Saturation field of competing exchange on a five-coordinated tetragonal net, J = (1, −1, 1)

Spins 1/2 sit on an infinite five-coordinated tetragonal net. Its 3D cell has eight sites (A1 to A8), and A8(1,0,1) is A8 shifted by (1,0,1) cells. Each cell's 20 bonds form three symmetry classes:
class 1, J₁ = 1: A1–A7, A2–A8(1,0,1), A3–A4, A5–A6 (making dimers)
class 2, J₂ = −1: A1–A3, A1–A3(0,1,0), A2–A5, A2–A5(0,−1,0), A4–A8, A4–A8(1,0,0), A6–A7, A6–A7(1,0,0) (making chains)
class 3, J₃ = 1: A1–A2, A1–A2(0,0,−1), A3–A5(−1,−1,0), A3–A5(−1,−1,−1), A4–A6, A4–A6(0,0,−1), A7–A8(0,1,0), A7–A8(0,1,1) (making chains)
H = Σ J Sᵢ·Sⱼ − h Σ Sᶻᵢ counts each bond once, with ħ = 1. Bound h*, the least h at which the fully polarized state is a ground state.

Bounds are rounded outwards (lower ones down, upper ones up). Gaps come from the printed bounds.

Let p₁, p₂, p₃ average the singlet projector Π = 1/4 − S·S by class, and n average ν = 1/2 − Sᶻ. A cell's energy exceeds the polarized state's by −4p₁ + 8p₂ − 8p₃ + 8hn. Since 0 ≤ Πᵢⱼ ≤ νᵢ + νⱼ, and the antiferromagnetic couplings sum to 3 at A1, h* ≤ 3.

Give a magnon, or one flipped spin, the amplitudes u = 7, −7, 6, 0, −6, 0, −3, 3 on A1, A2, A3, A4, A5, A6, A7, A8 in every cell. A bond's Π is then (Δu)²/2, and by class Σ(Δu)² is 2 × 6² + 2 × 10² = 272, 4 × 1² + 4 × 3² = 40 and 2 × 6² + 2 × 12² + 2 × 14² = 752. So h* ≥ (272 − 40 + 752)/(2 × 188) = 123/47 > 2.617.

This optimized state lies below the polarized one for h under its entry, by interval arithmetic.
state | h* ≥
one magnon, with Bloch phases (0°, 0°, 25°) per cell | 2.642
A search for compact bound states of two, three or four magnons found none that beats one magnon.

Spread the coefficients of −4p₁ + 8p₂ − 8p₃ + 8hn over a cluster to make an operator W, perhaps with added terms whose weights cancel over equivalent places. If W ≥ 0, then summing its symmetry copies shows that no state lies below the polarized one, so h* ≤ h. Here is one of 12 clusters tried with tuned weights, the best trade-off of bound and simplicity in its size range:
I, a pentagon with one of its 15 neighbours: A1, A2, A5, A6, A7, A4(0,0,1)
The table has the best h at which a search by Newton's method certified each, to 0.001, with the number of free weights in brackets.
cluster | sites | equal weights | tuned weights | added pair terms | added three-site terms | gap relative to 2.642 | seconds
I | 6 | 3.257 | 2.643 (8) | 2.643 (20) | 2.643 (36) | 0.038% | 0.4

At h = 2.65, number the sites of I from 1 to 6 and share out these weights evenly:
Π, class 1, total −4: −2 over 1–5; −2 over 3–4
Π, class 2, total 8: 4 over 2–3; 4 over 4–5
Π, class 3, total −8: −8 over 1–2; 0 over 4–6
ν, total 21.2: 9.44 over 1; 7.73 over 2; 1.34 over 3; 1.34 over 4; 1.34 over 5; 0.01 over 6
With 1 to 6 flipped spins, W's lowest levels are 0.010, 0.020, 0.039, 1.5, 4.4, 21. Interval Cholesky factorization proves W ≥ 0.0099 outside the polarized state, where it vanishes, so h* ≤ 2.65. The table's 2.643 comes from a separate certificate at that h, with the weights tuned to seven decimals.

The best upper bound is the table's entry for I with tuned weights, whose certificate isn't printed. So 2.642 ≤ h* ≤ 2.643. The two sides are only 0.001 apart.